Ground-state bootstrap of two coupled Kerr oscillators with one-photon driving

Bosonic modes a and b have, with no cut-off on the number of quanta,
  H = a†²a² − a†a − (a† + a) + 0.5b†²b² + b†b − a†b†ab + 0.5(a†b† + ab).
Bound its lowest eigenvalue E₀ on both sides.

Bounds, including derived ones, are rounded outwards (lower ones down, upper ones up). Widths and growth factors come from the printed numbers.

Means are taken in a ground state, averaged over complex conjugation, so they are real. The equations of motion are
  [a, H] = 2a†a² − b†ab − a + 0.5b† − 1
  [b, H] = −a†ab + b†b² + 0.5a† + b
Stationarity, ⟨[O, H]⟩ = 0, gives
  O = a: 2⟨a†a²⟩ − ⟨b†ab⟩ − ⟨a⟩ + 0.5⟨b⟩ − 1 = 0
  O = b: −⟨a†ab⟩ + ⟨b†b²⟩ + 0.5⟨a⟩ + ⟨b⟩ = 0
  O = a²: 4⟨a†a³⟩ − 2⟨b†a²b⟩ + ⟨b†a⟩ − 2⟨a⟩ = 0
  O = a†b: −3⟨a†b†a²⟩ + 2⟨b†²ab⟩ + 0.5⟨a²⟩ + 2⟨b†a⟩ − 0.5⟨b²⟩ + ⟨b⟩ = 0
  O = ab: ⟨a†a²b⟩ + 0.5⟨a†a⟩ − ⟨ab⟩ + 0.5⟨b†b⟩ − ⟨b⟩ + 0.5 = 0
No operator lowers the ground energy, so ⟨O†[H, O]⟩ ≥ 0:
  O = a: −2⟨a†²a²⟩ + ⟨a†b†ab⟩ + ⟨a†a⟩ − 0.5⟨ab⟩ + ⟨a⟩ ≥ 0
  O = a†: 2⟨a†²a²⟩ − ⟨a†b†ab⟩ + 3⟨a†a⟩ + 0.5⟨ab⟩ − ⟨b†b⟩ − ⟨a⟩ − 1 ≥ 0
  O = b: ⟨a†b†ab⟩ − ⟨b†²b²⟩ − 0.5⟨ab⟩ − ⟨b†b⟩ ≥ 0
  O = b†: −⟨a†b†ab⟩ + ⟨b†²b²⟩ − ⟨a†a⟩ + 0.5⟨ab⟩ + 3⟨b†b⟩ + 1 ≥ 0
  O = a†a: −0.5⟨ab⟩ + ⟨a⟩ ≥ 0
  O = a†b: 3⟨a†²b†a²b⟩ − 2⟨a†b†²ab²⟩ − 0.5⟨a†a²b⟩ + 4⟨a†b†ab⟩ + 0.5⟨b†ab²⟩ − 2⟨b†²b²⟩ − ⟨b†ab⟩ − ⟨ab⟩ − 2⟨b†b⟩ ≥ 0

For a short certificate, H equals −5.43 + v†Gv, where the positive pivots of G's Gaussian elimination show that it is a sum of squares:
  v = (b†b, a†a, b, a, b†, a†, 1), G = [0.5, −0.5, −0.079, −0.097, 0.079, 0.097, 0.023; −0.5, 1, −0.133, 0.402, 0.133, −0.402, −1.45; −0.079, −0.133, 0.247, 0.004, 0, 0.216, 0.635; −0.097, 0.402, 0.004, 0.565, 0.284, 0, −1.29; 0.079, 0.133, 0, 0.284, 0.207, −0.004, −0.714; 0.097, −0.402, 0.216, 0, −0.004, 0.335, 0.692; 0.023, −1.45, 0.635, −1.29, −0.714, 0.692, 4.888], pivots ≈ 0.50, 0.50, 0.14, 0.26, 0.0038, 9.8×10⁻⁴, 0.040
So E₀ ≥ −5.43.

By themselves, squares O†O with O above degree 2 add nothing, since their leading terms can't cancel. They count in the rows that impose both ⟨O†O⟩ ≥ 0 and ⟨O†[H, O]⟩ ≥ 0. The table has the least and greatest ⟨H⟩ that the constraints allow, for all O up to a degree, from exactly checked semidefinite duals. The width between them is relative to 2.19, the best upper bound's gain over the best coherent state, whose energy is about −2.972.

constraints | free moments | lower | upper | width | seconds
squares only | 37 | −5.178 | none | — | 0.04
both, degree 2 | 51 | −5.178 | −2.28 | 1.3 | 0.1
both, degree 3 | 120 | −5.16500 | −5.128 | 0.017 | 1
both, degree 4 | 228 | −5.16474891 | −5.16460 | 6.8×10⁻⁵ | 22

A trial state with 30 oscillator states a mode gives E₀ ≤ −5.16474815. With constraints left out at degree 3, each bound's distance from the opposite end of the best interval, [−5.16474891, −5.16474815], grows by the factor in brackets:

restriction | lower | upper
O above degree 2 only annihilates | −5.1717 (×28) | −2.62 (×69)
O above degree 2 has at most one creation operator | −5.1691 (×17) | −4.67 (×13)
no O above degree 2 mixes modes | −5.1682 (×14) | −4.39 (×21)
⟨O†[H, O]⟩ ≥ 0 only to degree 2, stationarity kept | −5.1667 (×7.8) | −4.85 (×8.6)
⟨O†O⟩ only to degree 2 | −5.1711 (×25) | −4.98 (×5.0)

With ⟨H⟩ at most the trial state's energy, the constraints bound other means, beside uncertified values.

mean of | certified at degree 3 | an optimum with squares only
a†a | [2.8378, 2.8395] | 2.84
b†b | [2.7793, 2.7821] | 2.79
a†²a² | [6.3193, 6.3262] | 6.31
a† + a | [2.9481, 2.9501] | 2.94
a†² + a² | [3.0290, 3.0314] | 2.98
a†b + b†a | [−3.3846, −3.3814] | −3.33
a†b† + ab | [−5.7584, −5.7549] | −5.75
a†b†ab | [8.620, 8.631] | 8.64

The best coherent state, rounded to a = 1.3 and b = −1.2, gives E₀ ≤ −2.950. On the Fock states |2, 2⟩, |2, 3⟩, |3, 2⟩, |3, 3⟩, |4, 4⟩,
  H = [−1, 0, −√3, 1.5, 0; 0, 0, 0, −√3, 0; −√3, 0, 0, 0, 0; 1.5, −√3, 0, 0, 2; 0, 0, 0, 2, 2],
and the vector (1, −0.48, 0.53, −0.92, 0.35) gives E₀ ≤ −3.2. The ratio ⟨a†²a²⟩/⟨a†a⟩² is in [0.7837, 0.7856], so the number distribution is narrower than Poisson's. The covariance of a†a and b†b is positive, in [0.720, 0.744].